Laser alignment of bromodifluoroborane at 200 GW/cm²

Treat bromodifluoroborane (SMILES FB(F)Br) as a rigid rotor with polarizabilities 6.53, 5.08 and 4.51 Å³ along its principal axes of inertia a, b and c (B3LYP/def2-TZVPPD), in a linearly polarized, nonresonant laser. With no angular momentum about the polarization, a state is a function of the polarization's direction n = (x, y, z) in that frame. In GHz, with L = −i n×∇ on the unit sphere, rounded rotational constants, a coupling of 0.3163 per Å³·GW/cm² and an isotropic shift dropped,

H = 10.4 L_x² + 2.77 L_y² + 2.19 L_z² − 128x² − 36y².

Ignoring nuclear spin, bound the ground level E, the distance δ to the lowest level that is odd under n → −n, and the alignment ⟨x²⟩. All claims are about this model, not about experiment.

Bounds, including derived ones, are rounded outwards (lower ones down, upper ones up). Percentages come from the printed numbers.

Write X = x², Y = y² and Z = z², so that X + Y + Z = 1. Since ‖(iL_x − w·yz)ψ‖² ≥ 0, L_x² ≥ w(Z − Y) − w²YZ for any real w, and cyclically for the other axes. The choices w = (−0.44, 6.17, −5.99) give

10.4 L_x² ≥ −4.576(Z − Y) − 2.01344YZ,
2.77 L_y² ≥ 17.0909(X − Z) − 105.450853ZX,
2.19 L_z² ≥ −13.1181(Y − X) − 78.577419XY,

so H ≥ U ≈ −97.791X − 44.542Y − 21.667Z − 2.013YZ − 105.451ZX − 78.577XY. A quadratic on a triangle is lowest at a corner, or at a stationary point of an edge or of the inside. The corners give −97.791, −44.542 and −21.667, and the stationary points −99.830 at (0.861, 0, 0.139) and −99.832 at (0.839, 0.161, 0). Hence E ≥ −99.84, where the potential alone gives −128.

The table shows what each square is worth, with the other w's optimized again. If the w's add to zero, U is the local energy of the exponential of a quadratic form, as in Barta's method. Slack is the distance to the best upper bound below, −97.572529112, relative to the zero-point energy 30.4.

choice | bound | slack
all three free | −99.84 | 7.5%
sum zero: (−0.29, 6.2, −5.91) | −99.86 | 7.5%
without 10.4 L_x² | −99.87 | 7.6%
without 2.77 L_y² | −111.5 | 46%
without 2.19 L_z² | −107.8 | 34%

Here the third free parameter gains almost nothing over Barta's form.

From above, |x|⁵ has ⟨x²⟩ = 11/13 and energy 4.96·25/9 − 128·11/13 − 36/13, so E ≤ −97.29, too high by 0.93% of the zero-point energy. To converge, keep the spherical harmonics of one parity up to degree J (Ritz's upper bound), and among the rest replace the potential by −128. That lowers H and leaves only degree J + 2 coupled, while higher degrees lie above 2.19(J + 4)(J + 5) − 128.

J (even, odd) | E | odd level | δ | time
0, 1 | [−129, −54] | [−120, −79] | [−66, 50] | 9 ms
2, 3 | [−108, −90] | [−100.3, −95.3] | [−11, 13] | 10 ms
4, 5 | [−98.1, −97.0] | [−97.63, −97.45] | [−0.7, 0.7] | 10 ms
6, 7 | [−97.580, −97.554] | [−97.5682, −97.5651] | [−0.015, 0.015] | 20 ms
8, 9 | [−97.57259, −97.57229] | [−97.567492, −97.567467] | [0.00479, 0.00513] | 20 ms
10, 11 | [−97.5725294, −97.5725276] | [−97.56748770, −97.56748758] | [0.0050399, 0.0050419] | 40 ms
12, 13 | [−97.572529121, −97.572529112] | [−97.567487683, −97.567487679] | [0.00504142, 0.00504145] | 50 ms

This passes the three squares at J = 4. Without the laser δ would be 4.96, so it is now 0.0010 of that. E is concave in the coefficient 128 of −x², with slope −⟨x²⟩. It is at least −96.7243 at 127 and −98.42149 at 129, and at most −97.57252 midway. So (−96.7243 + 97.57252)/1 ≤ ⟨x²⟩ ≤ (−97.57252 + 98.42149)/1, and the a axis of bromodifluoroborane has 0.84822 ≤ ⟨x²⟩ ≤ 0.84897. The last Ritz state has means (0.849, 0.077, 0.074) for (X, Y, Z), uncertified.

Gaps and ratios use the printed bounds unless stated. Intermediate decimals and uncertified values are each rounded from full precision.